The third gap of the optical superlattice −1.5 cos 2x − 1.5 cos 4x

An atom on the infinite line has H = −d²/dx² + V with V = −1.5 cos 2x − 1.5 cos 4x, of period π, in recoil units. Bound the gap between bands 3 and 4.

Bounds are rounded outwards (lower ones down, upper ones up). Percentages, and bounds on the gap for this V, come from the printed numbers.

V is even, so by Floquet theory gap n lies between the levels aₙ and bₙ that grow out of cos nx and sin nx. Here they are a₃ and b₃, of antiperiod π. Adding the amplitudes gives V ≥ v = −3.

a₃ is the second level among cos x, cos 3x, cos 5x, …, where
V cos x = −0.75 cos x − 1.5 cos 3x − 0.75 cos 5x
V cos 3x = −1.5 cos x − 0.75 cos 5x − 0.75 cos 7x
V cos 5x = −0.75 cos x − 0.75 cos 3x − 0.75 cos 7x − 0.75 cos 9x
Twice the mean of f(H − E)g, for f and g up to cos 5x, is the matrix

  [0.25 − E, −1.5, −0.75]
  [−1.5, 9 − E, −0.75]
  [−0.75, −0.75, 25 − E]

At E = 9.227 its pivots in Gaussian elimination (exact in sign) are −8.98, 0.0236 and −0.671. As two are negative, min–max gives a₃ < 9.227. On the omitted waves H − E ≥ q² + v − E, where q ≥ 7 is the wave number. So the Schur complement is at least the matrix minus Σ uuᵀ/(q² + v − E), with u each wave's column of couplings. For the lower bound take E = 9.209:

omitted | u | denominator
cos 7x | (0, −0.75, −0.75) | 49 − 3 − 9.209 = 36.791
cos 9x | (0, 0, −0.75) | 81 − 3 − 9.209 = 68.791

The entries that change are
(2, 2): −0.209 − 0.5625/36.791 ≈ −0.224289
(2, 3): −0.75 − 0.5625/36.791 ≈ −0.765289
(3, 3): 15.791 − 0.5625/36.791 − 0.5625/68.791 ≈ 15.767534

The pivots become −8.96, 0.0269 and 0.592. As only one is negative, a₃ ≥ 9.209.

b₃ is the second level among sin x, sin 3x, sin 5x, …, where
V sin x = 0.75 sin x − 0.75 sin 5x
V sin 3x = −0.75 sin 5x − 0.75 sin 7x
V sin 5x = −0.75 sin x − 0.75 sin 3x − 0.75 sin 7x − 0.75 sin 9x
Up to sin 5x the matrix is

  [1.75 − E, 0, −0.75]
  [0, 9 − E, −0.75]
  [−0.75, −0.75, 25 − E]

At E = 8.966 its pivots are −7.22, 0.0340 and −0.432. As two are negative, b₃ < 8.966. For the lower bound take E = 8.948:

omitted | u | denominator
sin 7x | (0, −0.75, −0.75) | 49 − 3 − 8.948 = 37.052
sin 9x | (0, 0, −0.75) | 81 − 3 − 8.948 = 69.052

The entries that change are
(2, 2): 0.052 − 0.5625/37.052 ≈ 0.0368186
(2, 3): −0.75 − 0.5625/37.052 ≈ −0.7651814
(3, 3): 16.052 − 0.5625/37.052 − 0.5625/69.052 ≈ 16.0286726

The pivots become −7.20, 0.0368 and 0.204. As only one is negative, b₃ ≥ 8.948.

So 0.243 ≤ a₃ − b₃ ≤ 0.279. With other numbers of waves in each sector:

waves | b₃ | a₃ | uncertainty/gap | time
2 | [8.942, 9.001] | [9.205, 9.251] | 40% | 3 ms
3 | [8.948, 8.966] | [9.209, 9.227] | 14% | 2 ms
4 | [8.949690, 8.949729] | [9.211165, 9.211197] | 0.027% | 2 ms
5 | [8.9496916, 8.9496938] | [9.2111666, 9.2111687] | 0.0016% | 2 ms
6 | [8.94969170, 8.94969171] | [9.21116668, 9.21116670] | 1.1×10⁻⁵% | 2 ms

The gap therefore lies in [0.26147497, 0.26147500].

Perturbatively, a₃ − b₃ is about twice the amplitude for scattering from wave number −3 to 3. Keeping only forward steps:
−3 → −1 → 1 → 3: (−0.75)×(−0.75)×(−0.75)/(8×8) ≈ −0.00659
−3 → −1 → 3: (−0.75)×(−0.75)/8 ≈ 0.0703
−3 → 1 → 3: (−0.75)×(−0.75)/8 ≈ 0.0703
Twice their sum is about 0.268, which is 1.02 times the true value.

Changing one amplitude:

amplitude of cos 4x | a₃ − b₃
1.5 | [−0.285, −0.284]
0 | [−0.0131, −0.0130]
−0.75 | [0.125, 0.126]
−1.5 | [0.261, 0.262]
−3 | [0.512, 0.513]
−4.5 | [0.726, 0.727]

The change of sign proves that gap 3 closes for some amplitude between −0.75 and 0.